An off-centre donor in a parabolic wire

The confinement has ω_x = 0.5 and ω_y = 0.5. In effective atomic units and without spin, H = ½p² + 0.125(x − 0.5)² + 0.125y² − 1/r. Enclose E, the lowest level with even parity under y → −y and even parity under z → −z, in the 3D continuum.

Bounds, including intermediate ones, are rounded outwards (lower ones down, upper ones up). Gaps and percentages come from the printed numbers.

Expanded, H = H₀ − 1/r with H₀ = ½p² + 0.125ρ² − 0.125x + 0.03125, where ρ² = x² + y². Its normal modes have Ω = 0.5 along x; Ω = 0.5 along y, and motion along z is free. So its spectrum in the sector starts at E₀ = 0.5.

Dropping the harmonic terms leaves the Coulomb level n = 1, so E ≥ −1/2. Giving 0.43p² to the attraction puts its level n = 1 at −0.5/0.86. Then H₀ − 0.43p² starts at 0.5·√0.14 ≥ 0.1870. Together, E ≥ −0.3944. From above, the trial function e^(−λr) with nℓ, abs(m) = 1s, 0 has ⟨H⟩ = 0.5λ² − λ + 0.03125 + 0.25/λ², and λ = 1.3 gives E ≤ −0.2758.

To prove E ≥ ε, show that H − ε has no negative eigenvalue. For a share t of the kinetic energy, write H − ε = [t(p² + λ²)/2 − 1/r] + W. The bracket is diagonal in the Sturmians, which are Coulomb functions with the common exponent λ and ⟨1/r⟩ = 1. Its entries are tλn − 1, with n = radial nodes + ℓ + 1, so only the first few are negative. If W ≥ 0, then W ≥ WP(PWP)⁻¹PW for any projector P (Aronszajn), and with P on a few Sturmians that leaves a finite matrix. For one function φ, with w = ⟨s, Wφ⟩ on each Sturmian s, the determinant changes sign, so that one negative eigenvalue is lifted, if ⟨φ, Wφ⟩ + Σw²/(tλn − 1) < 0. Sturmians left out of a table have w = 0.

Take t = 0.575, λ = 1.5 and ε = −0.323. Then H₀ − 0.2875p² starts at 0.5·√0.425 ≥ 0.32596. That is at least ε + tλ²/2 = 0.323875, so W ≥ 0. For the single Sturmian φ with nℓ, abs(m) = 1s, 0,
  Wφ = [0.6375/r − 0.77075 + 0.125ρ² − 0.125x]φ.
The table has each operator's element between s and φ at λ = 1. By scaling, w is their sum with the weights −0.77075/1.5 ≈ −0.51383, 0.125/1.5³ ≈ 0.037037 and −0.125/1.5² ≈ −0.055556, plus 0.6375 for s = φ.
s (nℓ, abs(m)) | overlap | ρ² | x | w | tλn − 1 | w²/(tλn − 1)
1s, 0 | 1 | 2 | 0 | 0.1977 | −0.1375 | −0.2843
2s, 0 | −√2/2 | −3√2 | 0 | 0.2062 | 0.725 | 0.05865
2p, 1 | 0 | 0 | −√2 | 0.07857 | 0.725 | 0.008515
3s, 0 | 0 | 2√3 | 0 | 0.1283 | 1.5875 | 0.01037
3p, 1 | 0 | 0 | √2/2 | −0.03928 | 1.5875 | 9.7e-4
3d, 0 | 0 | −√6 | 0 | −0.09072 | 1.5875 | 0.005184
4s, 0 | 0 | −1 | 0 | −0.03704 | 2.45 | 5.6e-4
4d, 0 | 0 | 1 | 0 | 0.03704 | 2.45 | 5.6e-4
The last column and ⟨φ, Wφ⟩ = 0.1977 add up to −0.0018 < 0. That lifts the bracket's only negative entry, so E ≥ −0.323.

A mixture φ = Σ c·s does better, at t = 0.84, λ = 1.1 and ε = −0.316. Then H₀ − 0.42p² starts at 0.5·√0.16 ≥ 0.20000. That covers ε + tλ²/2 = 0.1922. With ⟨X⟩ for ⟨s, Xφ⟩ at λ = 1.1,
  w = ⟨s, Wφ⟩ = 0.176·n·c − 0.25775⟨1⟩ + 0.125⟨ρ²⟩ − 0.125⟨x⟩.
s (nℓ, abs(m)) | c | ⟨1⟩ | ⟨ρ²⟩ | ⟨x⟩ | w | tλn − 1 | w²/(tλn − 1)
1s, 0 | 15 | 12.35 | 16.16 | 0 | 1.477 | −0.076 | −28.70
2s, 0 | 2 | −6.006 | −26.78 | 0 | −1.095 | 0.848 | 1.414
2p, 1 | 0 | 0 | 0 | −12.57 | 1.571 | 0.848 | 2.910
3s, 0 | 0 | −2.227 | 9.594 | 0 | 1.773 | 1.772 | 1.774
3p, 1 | 0 | 0 | 0 | 2.154 | −0.2693 | 1.772 | 0.041
3d, 0 | 0 | 0 | −14.59 | 0 | −1.824 | 1.772 | 1.878
4s, 0 | 0 | 0 | 7.856 | 0 | 0.9820 | 2.696 | 0.3577
4p, 1 | 0 | 0 | 0 | 2.613 | −0.3266 | 2.696 | 0.040
4d, 0 | 0 | 0 | −1.481 | 0 | −0.1851 | 2.696 | 0.013
5s, 0 | 0 | 0 | −4.752 | 0 | −0.5940 | 3.62 | 0.097
5d, 0 | 0 | 0 | 3.976 | 0 | 0.4970 | 3.62 | 0.068
Here Σ cw = 19.97 and the last column sums to −20.11. Their total is negative, so E ≥ −0.316.

Now P takes all Sturmians with n ≤ N. The upper bound is Rayleigh–Ritz's in the same shells, with its own λ, and both are checked in interval arithmetic.
N | functions | λ | t | lower | upper | gap/binding | seconds, given λ
1 | 1 | 1.4 | 0.63 | −0.320 | −0.275 | 0.056 | 0.01
2 | 3 | 1.8 | 0.427 | −0.3152 | −0.297 | 0.022 | 0.02
3 | 7 | 1.5 | 0.568 | −0.3106 | −0.3068 | 0.0047 | 0.02
5 | 22 | 1.5 | 0.56 | −0.30949 | −0.30920 | 3.6e-4 | 0.02
7 | 50 | 2 | 0.35 | −0.309338 | −0.3093167 | 2.6e-5 | 0.02
10 | 125 | 2 | 0.35 | −0.30932433 | −0.30932398 | 4.3e-7 | 0.07
The binding energy obeys 0.80932398 ≤ E₀ − E ≤ 0.80932433, and relative gaps use its lower end. The earlier lower bounds fall short of the best upper one by 24% (free atom), 11% (shared kinetic energy), 1.7% (one-function projection) and 0.82% (mixture). For a host like ZnO (mass 0.27, permittivity 8) the energy unit is 115 meV, so this level lies about 93.1 meV below E₀.

Perturbation theory from −1/2 adds 9/32 at first order, and −43/192 (ℓ = 0), −9/256 (ℓ = 1) and −5/96 (ℓ = 2) at second order. Its total, −0.530, is below the best lower bound by 27% of the binding energy.

Keeping only the lowest angular momenta, at N = 7 and the same λ, with t searched afresh:
max ℓ | its weight in ψ at N = 10 (uncertified) | lower | upper
0 | 0.9828 | −0.3170 | −0.292
1 | 0.0104 | −0.3119 | −0.3023
2 | 0.0064 | −0.30957 | −0.30876
3 | 2.1e-4 | −0.309419 | −0.30909
4 | 1.3e-4 | −0.309349 | −0.309291

The best Ritz function's moments (uncertified), with the first trial's in brackets, are ⟨1/r⟩ ≈ 1.18 (1.30), ⟨x²⟩ ≈ 0.576 (0.592), ⟨y²⟩ ≈ 0.542 (0.592), ⟨z²⟩ ≈ 0.761 (0.592) and ⟨x⟩ ≈ 0.152 (0).

Varying a factor on the confining frequencies:
factor | E₀ | binding at least | at most
0.3 | 0.15 | 0.62656 | 0.62659
0.7 | 0.35 | 0.74372 | 0.74373
1 | 0.5 | 0.80932 | 0.80933
1.4 | 0.7 | 0.87861 | 0.87871

The sector's lowest level of H + gx is concave in g, and its slope is the mean ⟨x⟩. So the chords between lower bounds at ±g and E ≤ −0.30932398 enclose that mean.
g | lower at g | lower at −g | mean ≥ | ≤
0.04 | −0.30424117 | −0.31644998 | 0.127 | 0.179
0.004 | −0.30872558 | −0.30994346 | 0.1496 | 0.1549
0.0004 | −0.30926353 | −0.30938532 | 0.1511 | 0.1534